Weighted clusters for the spin-1/2 J–Q model on the breathing pyrochlore lattice, J = (0.5, 1), Q = 2

Spins 1/2 sit on the infinite breathing pyrochlore lattice. Its 3D cell has four sites (A1 to A4), and A2(0,0,1) is A2 shifted by (0,0,1) cells. Each cell's twelve bonds form two symmetry classes:
class 1, J₁ = 0.5: A1–A2, A1–A3, A1–A4, A2–A3, A2–A4, A3–A4 (making tetrahedra)
class 2, J₂ = 1: A1–A2(0,0,1), A1–A3(0,−1,0), A1–A4(−1,0,0), A2–A3(0,−1,−1), A2–A4(−1,0,−1), A3–A4(−1,1,0) (making tetrahedra)
H = Σ J Sᵢ·Sⱼ − Q Σ R counts each bond once, with Q = 2 and ħ = 1. Each cell has a term R on the rings A1–A2(0,0,1)–A3(0,−1,0)–A4(−1,0,0), A1–A2(0,0,1)–A4(−1,0,0)–A3(0,−1,0) and A1–A3(0,−1,0)–A2(0,0,1)–A4(−1,0,0). On a ring 1–2–3–4, R = Π₁₂Π₃₄ + Π₁₄Π₂₃, with the singlet projector Πᵢⱼ = 1/4 − Sᵢ·Sⱼ. Bound the ground-state energy per site, e.

Bounds are rounded outwards (lower ones down, upper ones up). Gaps and percentages come from the printed numbers.

Let c₁, c₂ be the means of ⟨S·S⟩ over each class and r that of ⟨R⟩ over the rings. Then e = 0.75 c₁ + 1.5 c₂ − 1.5 r. One bond has S·S = −3/4, 1/4 at total spin 0, 1, with levels −0.375, 0.125 in class 1; −0.75, 0.25 in class 2. R lies between 0 and 3/2. Term by term, e ≥ −(3/2) × 0.375 − (3/2) × 0.75 − (3/4) × 3 = −3.9375.

Any state bounds e from above. These repeat a unit along the given cell vectors, perhaps with commuting or disjoint gates on top, so that interval arithmetic can evaluate them on the infinite lattice.
optimized unit | repeated by | e ≤
four unentangled spins | (1,0,0) (0,1,0) (0,0,1) | −0.6875 + 10⁻⁶
one 16-site cluster | (1,1,1) (1,−1,1) (1,−1,−1) | −1.8762
one 16-site cluster joined by four 4-site gates | (1,1,1) (1,−1,1) (1,−1,−1) | −1.8762

For Anderson's cluster bound, spread one cell's total couplings, 3 for c₁, 6 for c₂ and −6 for r, over the matching terms in a cluster, to make an operator W. Averaged over its symmetry copies, ⟨W⟩ = 4e in the ground state, so e ≥ λ/4 for its lowest eigenvalue λ. The weights can be tuned, and other terms added with weights that cancel over equivalent places, since neither changes that average. These are six of 44 clusters tried with tuned weights, each the best trade-off of bound and simplicity in its size range, except III, picked as a weaker contrast:
I, A1 with its six neighbours: A1, A2, A3, A4, A2(0,0,1), A3(0,−1,0), A4(−1,0,0)
II, A1 with its six neighbours and one further site: A1, A2, A3, A4, A2(0,0,1), A3(0,−1,0), A4(−1,0,0), A1(0,0,−1)
III, a class-2 bond with four of its eight neighbours and two further sites: A1, A2(0,0,1), A3(0,−1,0), A4(−1,0,0), A2, A1(0,0,1), A3(−1,0,0), A4(0,−1,0)
IV, A1 with its six neighbours and three further sites: A1, A2, A3, A4, A2(0,0,1), A3(0,−1,0), A4(−1,0,0), A1(1,0,0), A1(0,1,0), A1(0,0,−1)
V, A1 with three of its six neighbours and nine further sites: A1, A2, A3, A4, A1(1,0,0), A1(0,1,0), A1(0,0,−1), A2(1,0,1), A2(0,1,1), A3(1,−1,0), A3(0,−1,−1), A4(−1,1,0), A4(−1,0,−1)
VI, a class-2 tetrahedron with its twelve neighbours: A1, A2(0,0,1), A3(0,−1,0), A4(−1,0,0), A2, A3, A4, A1(−1,0,0), A1(0,−1,0), A1(0,0,1), A2(−1,0,0), A2(0,−1,0), A3(−1,0,0), A3(0,0,1), A4(0,−1,0), A4(0,0,1)

The table has certified lower bounds on e, with the number of free weights in brackets. The gap is from a row's best bound to the best trial state's energy, relative to 1.6887, that state's depth below the infinite-temperature energy −0.1875.
cluster | sites | bonds by class | equal weights | tuned weights | added pair terms | added four-site terms | gap | seconds
I | 7 | 6+6 | −1.9705 | −1.8880 (2) | none free | none free | 0.70% | <0.1
II | 8 | 6+7 | −2.0775 | −1.8880 (7) | −1.8880 (12) | −1.8880 (57) | 0.70% | 0.2
III | 8 | 4+6 | −1.9221 | −1.9221 (1) | none free | −1.9221 (2) | 2.7% | 0.2
IV | 10 | 6+9 | −2.1528 | −1.8880 (3) | −1.8880 (5) | −1.8880 (15) | 0.70% | 0.4
V | 13 | 6+18 | −1.8957 | −1.8878 (4) | −1.8878 (9) | −1.8878 (144) | 0.69% | 6
VI | 16 | 24+6 | −1.9699 | −1.8869 (1) | none free | not run | 0.63% | 12
On VI, tuned weights close 89% of the gap from −1.9699 and added pair terms none. The 7 sites of I beat the 8 of III by 0.0341.

Number the sites of I from 1 to 7. Each row's terms share its weight evenly.
for | terms | equal weight | mean in a ground state of that W | tuned weight
c₁ | 1–2, 1–3, 1–4 | 1.5 | −0.009 | 2.86
c₁ | 2–3, 2–4, 3–4 | 1.5 | −0.250 | 0.14
c₂ | 1–5, 1–6, 1–7 | 3 | −0.250 | 12.94
c₂ | 5–6, 5–7, 6–7 | 3 | −0.250 | −6.94
r | 1–5–6–7, 1–5–7–6, 1–6–5–7 | −6 | 0.999 | −6
Equal weights let c₁ be −0.250 on 2–3 but −0.009 on the equivalent 1–2. Tuning gives these two terms the weights 0.047 and 0.95, and both means become −0.034 in a mixture of the tuned W's lowest states. For total Sᶻ = 1/2, 3/2, 5/2, 7/2, W's lowest levels are −7.5523, −7.5509, −7.5490, 2.2500. With these rounded weights, interval Cholesky factorization proves W ≥ −7.5523, so e ≥ −1.8881. The table's −1.8880 comes from a separate certificate, with the weights tuned to seven decimals.

The best lower bound is the table's entry for VI with tuned weights, whose certificate isn't printed. So −1.8869 ≤ e ≤ −1.8762, which is 1.1887 to 1.1994 below the unentangled state's −0.6875. Diagonalizing 20 sites with periods (1,0,2) (1,−1,−1) (0,2,1) gives an uncertified −1.8824.
uncertified mean | optimum of cluster VI | best trial state | difference × coefficient in e
c₁ | −0.0309 | −0.0035 | 0.0206
c₂ | −0.2489 | −0.2499 | −0.0015
r | 0.9935 | 0.9992 | −0.0086
The last column adds up to 0.0105, which differs from cluster VI's gap of 0.0107 owing to rounding.

Retuning cluster V, without added terms, at other values of Q gives these bounds, beside its uncertified means:
Q | e ≥ | c₁ | c₂ | r
0.5 | −0.7823 | −0.08 | −0.24 | 0.96
1 | −1.1465 | −0.05 | −0.25 | 0.98
1.5 | −1.5161 | −0.04 | −0.25 | 0.99
2.5 | −2.2607 | −0.03 | −0.25 | 1.00
3 | −2.6341 | −0.02 | −0.25 | 1.00
4 | −3.3821 | −0.02 | −0.25 | 1.00
Used as a trial state at another Q, the original ground state has energy e + (−0.75 r)(Q − 2), which can't be below that row's bound. Since e ≤ −1.8762, Q = 4 gives r ≤ (−3.3821 + 1.8762)/(−1.5) ≤ 1.004 and Q = 1 gives r ≥ (−1.1465 + 1.8762)/0.75 ≥ 0.972.